What does it cost to align the spins of Er⁵⁺?

The erbium ion Er⁵⁺ has 63 electrons and a fixed nucleus, with H = Σᵢ(−½∇ᵢ² − 68/rᵢ) + W (continuum, nonrelativistic, atomic units), where W sums 1/rᵢⱼ over 1953 pairs. Bound the lowest energy E(S) at total spin S = 1/2, 11/2, 19/2, 29/2, 39/2, 47/2, 53/2, 61/2 and 63/2, and compare it with the ground state's, E₀.

Bounds, including those on the percentage cost of full polarization, are rounded outwards (lower ones down, upper ones up). Gaps and percentages come from the printed numbers.

The Hartree–Fock determinant [Xe] 4f⁹ ⁶H° gives E₀ ≤ −12492. A multiplet of spin S or more has a component with 63/2 + S electrons up and 63/2 − S down, which fill levels separately. Without W, shell n holds n² of each at −2312/n²:

S | up, by shell | down, by shell | Σ 1/(2n²) | E(S) ≥
1/2 | 1 + 4 + 9 + 16 + 2 | 1 + 4 + 9 + 16 + 1 | 203/50 | −18774
11/2 | 1 + 4 + 9 + 16 + 7 | 1 + 4 + 9 + 12 | 803/200 | −18566
19/2 | 1 + 4 + 9 + 16 + 11 | 1 + 4 + 9 + 8 | 397/100 | −18358
29/2 | 1 + 4 + 9 + 16 + 16 | 1 + 4 + 9 + 3 | 3131/800 | −18098
39/2 | 1 + 4 + 9 + 16 + 21 | 1 + 4 + 7 | 857/225 | −17613
47/2 | 1 + 4 + 9 + 16 + 25 | 1 + 4 + 3 | 11/3 | −16955
53/2 | 1 + 4 + 9 + 16 + 25 + 3 | 1 + 4 | 85/24 | −16377
61/2 | 1 + 4 + 9 + 16 + 25 + 7 | 1 | 223/72 | −14322
63/2 | 1 + 4 + 9 + 16 + 25 + 8 | 0 | 47/18 | −12074

This already excludes S = 63/2 for the ground state. Smearing the 63 electrons to Gaussians of width s lowers their repulsion, and their difference from a screening charge (charges q shaped like exp(−r²/a²)) has a positive Coulomb energy. Dropping that square gives Onsager's inequality W ≥ Σᵢu(rᵢ) − D, with u(r) = maxₛ[Σq erf(r/√(a² + s²))/r − 1/(√(2π)s)] and D = ΣΣqq′/√(π(a² + a′²)). That leaves independent electrons, whose lowest levels we add up. In −½∇² − 68/r + u with no condition on the spin, (q, a) = (2.8, 0.027), (10.5, 0.092), (19.9, 0.25), (28.6, 0.65) gives D ≤ 4786.22 and, per electron, the lower bounds 1s² −1988.16, 2s² −326.75, 2p⁶ −313.44, 3s² −76.15, 3p⁶ −69.88, 3d¹⁰ −57.85, 4s² −17.61, 4p⁶ −15.00, 4d¹⁰ −10.20, 5s² −4.75, 4f¹⁴ −4.01, 5p −3.98, so E₀ ≥ −7957.38 − 4786.22 ≥ −12744.

Refitting the screening for each S, and taking a determinant of that spin, brackets each excitation energy:

S | determinant | E(S) ≤ | E(S) ≥ | E(S) − E₀
1/2 | [Xe] 4f⁹ | −12492 | −12744 | 0 to 252
11/2 | [Kr] 4d¹⁰ 4f⁹ 5s² 5p³ 5d³ | −12489 | −12739 | 0 to 255
19/2 | [Kr] 4d⁹ 4f⁷ 5s 5p³ 5d⁵ 6s 6p | −12475 | −12722 | 0 to 269
29/2 | [Ar] 3d¹⁰ 4s² 4p⁵ 4d⁵ 4f⁷ 5s 5p³ 5d⁵ 5f³ 6s 6p³ | −12419 | −12656 | 0 to 325
39/2 | [Ar] 3d⁸ 4s 4p³ 4d⁵ 4f⁷ 5s 5p³ 5d⁵ 5f⁷ 6s 6p³ 6d | −12240 | −12463 | 29 to 504
47/2 | [Ne] 3s² 3p⁵ 3d⁵ 4s 4p³ 4d⁵ 4f⁷ 5s 5p³ 5d⁵ 5f⁷ 6s 6p³ 6d⁵ | −11951 | −12156 | 336 to 793
53/2 | [Ne] 3s 3p³ 3d⁵ 4s 4p³ 4d⁵ 4f⁷ 5s 5p³ 5d⁵ 5f⁷ 5g³ 6s 6p³ 6d⁵ | −11684 | −11872 | 620 to 1060
61/2 | 1s² 2s 2p³ 3s 3p³ 3d⁵ 4s 4p³ 4d⁵ 4f⁷ 5s 5p³ 5d⁵ 5f⁷ 5g⁷ 6s 6p³ 6d⁵ | −10263 | −10408 | 2084 to 2481
63/2 | 1s 2s 2p³ 3s 3p³ 3d⁵ 4s 4p³ 4d⁵ 4f⁷ 5s 5p³ 5d⁵ 5f⁷ 5g⁸ 6s 6p³ 6d⁵ | −8203 | −8323 | 4169 to 4541

Here are the certificates for four of these rows. For S = 29/2, (q, a) = (3.9, 0.032), (14.5, 0.12), (23.7, 0.34), (20, 1.1) and D ≤ 4427.66 (the unrounded sum of self-energies near 190, 699, 659, 145 and cross terms near 514, 305, 80.0, 1075, 296, 465). For S = 39/2, (q, a) = (3.2, 0.029), (11.1, 0.1), (23.4, 0.29), (24.8, 1.1) and D ≤ 4177.23 (the unrounded sum of self-energies near 141, 492, 753, 223 and cross terms near 385, 290, 81.4, 955, 281, 576). For S = 53/2, (q, a) = (2.8, 0.027), (10.2, 0.093), (21.1, 0.32), (28.3, 1.1) and D ≤ 3641.24 (the unrounded sum of self-energies near 116, 446, 555, 290 and cross terms near 333, 208, 81.3, 729, 295, 588). For S = 63/2, (q, a) = (3.2, 0.045), (11.5, 0.16), (21.2, 0.43), (26.5, 1.1) and D ≤ 3051.71 (the unrounded sum of self-energies near 90.8, 330, 417, 255 and cross terms near 250, 177, 86.9, 600, 309, 537). Lower bounds on the filled levels:

subshell | S = 29/2 | S = 39/2 | S = 53/2 | S = 63/2
1s | 1↑ 1↓ −1996.61 | 1↑ 1↓ −2005.35 | 1↑ 1↓ −2028.59 | 1↑ −2100.46
2s | 1↑ 1↓ −334.56 | 1↑ 1↓ −342.53 | 1↑ 1↓ −362.92 | 1↑ −398.64
2p | 3↑ 3↓ −321.29 | 3↑ 3↓ −329.51 | 3↑ 3↓ −350.64 | 3↑ −391.71
3s | 1↑ 1↓ −83.34 | 1↑ 1↓ −88.91 | 1↑ −102.27 | 1↑ −115.87
3p | 3↑ 3↓ −77.04 | 3↑ 3↓ −82.83 | 3↑ −96.76 | 3↑ −111.86
3d | 5↑ 5↓ −65.04 | 5↑ 3↓ −71.34 | 5↑ −86.73 | 5↑ −104.00
4s | 1↑ 1↓ −23.30 | 1↑ −26.41 | 1↑ −32.33 | 1↑ −36.74
4p | 3↑ 2↓ −20.65 | 3↑ −23.76 | 3↑ −29.78 | 3↑ −34.57
4d | 5↑ −15.77 | 5↑ −18.89 | 5↑ −25.17 | 5↑ −30.35
4f | 7↑ −9.45 | 7↑ −12.56 | 7↑ −19.35 | 7↑ −24.26
5s | 1↑ −7.10 | 1↑ −8.13 | 1↑ −10.27 | 1↑ −11.32
5p | 3↑ −6.08 | 3↑ −7.04 | 3↑ −9.13 | 3↑ −10.24
5d | 5↑ −4.32 | 5↑ −5.13 | 5↑ −7.10 | 5↑ −8.20
5f | 3↑ −2.36 | 7↑ −2.88 | 7↑ −4.60 | 7↑ −5.37
5g | empty | empty | 3↑ −1.93 | 8↑ −2.06
6s | 1↑ −2.72 | 1↑ −2.83 | 1↑ −3.39 | 1↑ −3.65
6p | 3↑ −2.37 | 3↑ −2.46 | 3↑ −2.97 | 3↑ −3.22
6d | empty | 1↑ −1.85 | 5↑ −2.25 | 5↑ −2.46

So E(29/2) ≥ −8228.10 − 4427.66 ≥ −12656, E(39/2) ≥ −8285.52 − 4177.23 ≥ −12463, E(53/2) ≥ −8230.73 − 3641.24 ≥ −11872 and E(63/2) ≥ −5270.42 − 3051.71 ≥ −8323. As −12463 > −12492, every ground state of Er⁵⁺ has S ≤ 37/2. S = 29/2 is not excluded: its determinant is 73 above the best one, but its gap is 237. Between neighbouring rows the bounds prove E(39/2) < E(47/2), E(47/2) < E(53/2), E(53/2) < E(61/2) and E(61/2) < E(63/2).

Each gap, split by evaluating the steps in the determinant, against its exchange energy X (uncertified):

S | gap | smearing loss | dropped square | the rest | X | gap/X
1/2 | 252 | 109 | 141 | 2 | 260 | 0.97
11/2 | 250 | 108 | 139 | 3 | 260 | 0.96
19/2 | 247 | 106 | 138 | 3 | 259 | 0.95
29/2 | 237 | 102 | 132 | 3 | 256 | 0.93
39/2 | 223 | 95 | 125 | 3 | 252 | 0.88
47/2 | 205 | 86 | 115 | 4 | 243 | 0.84
53/2 | 188 | 78 | 108 | 2 | 241 | 0.78
61/2 | 145 | 58 | 85 | 2 | 223 | 0.65
63/2 | 120 | 43 | 74 | 3 | 207 | 0.58

From S = 1/2 to 63/2 the antiparallel pairs, which no Fermi hole keeps apart, go from 992 to 0, and the smearing loss from 42% to 21% of X. Full polarization costs between 33.3% and 35.7% of the total binding energy.